Sum-rule bounds on the frontier π polarizability of 2-cyclopentenone

2-Cyclopentenone, C₅H₆O, has the SMILES O=C1C=CCC1, whose order numbers its heavy atoms. Its heavy atoms are held planar, with these (x, y, z) in Å and their images under x → −x: O1 (0, −2.54, −0.08), C2 (0, −1.33, 0.04), C3 (0, −0.56, 1.31), C4 (0, 0.76, 1.05), C5 (0, 1.08, −0.43), C6 (0, −0.31, −1.11), H on C5 (0.88, 1.68, −0.70), H on C6 (−0.88, −0.48, −1.74). The other hydrogens lie on the outer bisectors, with C–H = 1.09 Å. π means odd in x. Ĥ is the Coulomb Hamiltonian of 8 π electrons (36 more are frozen) in 8 orbitals: π₁² π₂² π₃² π₄² of Hartree–Fock (RHF) in cc-pVDZ, and the 4 virtual π combinations closest to the STO-3G space. Its rounded integrals define a finite-basis problem, not the continuum one. Energies are in Eh, with totals counted from E(RHF) = −267.704 Eh. The Fock levels are π₁ −0.645 (35% on H), π₂ −0.544 (32% on H), π₃ −0.496 (32% on O1), π₄ −0.377 (42% on C3), π₅ 0.186 (36% on C4), π₆ 0.344 (34% on C3), π₇ 0.562 (49% on H) and π₈ 0.728 (45% on H). Percentages are uncertified weights of orbitals on atoms (all H together) and, below, of vectors in excitations i → a of the RHF determinant (only the largest are listed).

ψ is the lowest of 1764 ¹A′ states (in Cs). An excited state n, at ω above it, has strength s = |⟨n|Y|ψ⟩|², where Y sums the electrons' coordinates. Bound α_yy = 2Σs/ω, and likewise α_zz, in atomic units, from the sums m_k = Σsωᵏ, which are expectation values in ψ, and a sharp floor under ω. Bounds are rounded outwards. Widths are taken from the printed bounds; other table entries, intermediate steps and diagnostics use unrounded values.

Y takes ψ into 1763 excited ¹A′ states, as 60% π₄ → π₅, 7.2% π₂ → π₇ and 6.2% π₃ → π₆. The lowest (20% π₄ → π₅) has ω ≥ Δ = 0.382. Both ψ and Δ come from an untimed diagonalization, and are then verified. The sums are m₀ = 5.34797, m₁ = 2.65279, m₂ = 1.48751 and m₃ = 0.956705. Putting every ω at Δ gives Unsöld's α_yy ≤ 2m₀/Δ = 10.696/0.382 ≈ 28.0. The mean is a₁ = m₁/m₀ = 0.49604, so by convexity α_yy ≥ 10.696/0.49604 ≈ 21.5. With the variance b₁² = m₂/m₀ − a₁² ≈ 0.03209, the worst case is a 2×2 matrix with elements a₁, b₁ and a* that has one level at Δ. That needs a* = 0.382 + 0.03209/(0.49604 − 0.382) ≈ 0.6634, so α_yy ≤ 10.696/(0.49604 − 0.03209/0.6634) ≈ 23.9. From m₃ the true element is a₂ ≈ 0.7790, and 10.696/(0.49604 − 0.03209/0.7790) ≈ 23.51 is a lower bound again. In general the sums through m_2k fix k Lanczos steps, and α_yy = 2m₀/(a₁ − b₁²/(a₂ − b₂²/…)). As the derivatives of 1/ω alternate in sign, this is too low when cut off after a_k (Gauss), and too high when closed by the a* that puts a pole at Δ (Radau):
k | a_k | b_k | a* | α_yy ≥ | ≤ | width/middle
1 | 0.4960 | 0.1791 | 0.6634 | 21.5 | 23.9 | 11%
2 | 0.7790 | 0.2298 | 0.8391 | 23.51 | 23.71 | 0.85%
3 | 1.313 | 0.5207 | 0.9540 | 23.632 | 23.668 | 0.15%
4 | 1.439 | 0.5941 | 1.110 | 23.6533 | 23.6608 | 0.032%
5 | 1.918 | 0.6546 | 0.9127 | 23.6570 | 23.6586 | 0.0068%

The 5 steps take 7 ms. At k = 2, Gauss puts the rounded strengths 4.331 at 0.409 and 1.017 at 0.866, and Radau 3.547 at 0.382, 1.552 at 0.665 and 0.249 at 1.067. The uncertified spectrum's main lines are 0.326 at 0.382 (20% π₄ → π₅), 3.30 at 0.388 (70% π₄ → π₅) and 0.670 at 0.572 (38% π₃ → π₆). Radau's pole at Δ gives 78% of its bound, but the real level only 7.2% of α_yy. The upper side has 25% of the unrounded slack. The oscillator strengths sum to 2m₁ = 5.31, against 8 active electrons.

Z takes ψ into 1763 excited ¹A′ states, as 19% π₄ → π₆, 16% π₂ → π₅ and 14% π₃ → π₆. The lowest (20% π₄ → π₅) has ω ≥ Δ = 0.382. Here m₀ = 2.158, so α_zz ≤ 4.315/0.382 ≈ 11.3, and then:
k | a_k | b_k | a* | α_zz ≥ | ≤ | width/middle
1 | 0.7002 | 0.1822 | 0.4864 | 6.16 | 6.83 | 10%
2 | 0.8166 | 0.2574 | 0.5827 | 6.543 | 6.610 | 1.0%
3 | 1.444 | 0.5259 | 0.7029 | 6.5672 | 6.5771 | 0.15%

By each table's last row, the difference α_yy − α_zz lies in [17.0799, 17.0914], and its sign is settled at k = 1. At a frequency ν < 0.382, 2/ω becomes 1/(ω − ν) + 1/(ω + ν). At k = 5, the ν² coefficient of α_yy lies in [135.78, 135.97], and α_yy(ν) in:
ν | k = 1 | k = 2 | k = 5
0.11 | [22.6, 25.8] | [25.20, 25.53] | [25.4360, 25.4407]
0.23 | [27.4, 35.7] | [33.4, 35.0] | [34.495, 34.555]
0.34 | [40.6, 100.8] | [71.1, 96.3] | [86.7, 91.1]

Changing O1–C2 from 1.22 Å (moving its two sides rigidly), with new orbitals:
O1–C2 | Δ | m₀ | a₁ | b₁ | α_yy at k = 1 | at k = 5
1.10 Å | 0.413 | 5.039 | 0.5348 | 0.175 | [18.8, 20.7] | [20.4757, 20.4766]
1.30 Å | 0.343 | 5.593 | 0.4686 | 0.187 | [23.8, 27.2] | [26.5976, 26.6007]
1.50 Å | 0.264 | 6.344 | 0.4006 | 0.210 | [31.6, 39.0] | [37.909, 37.928]

So α_yy rises at each step from 1.10 Å to 1.50 Å.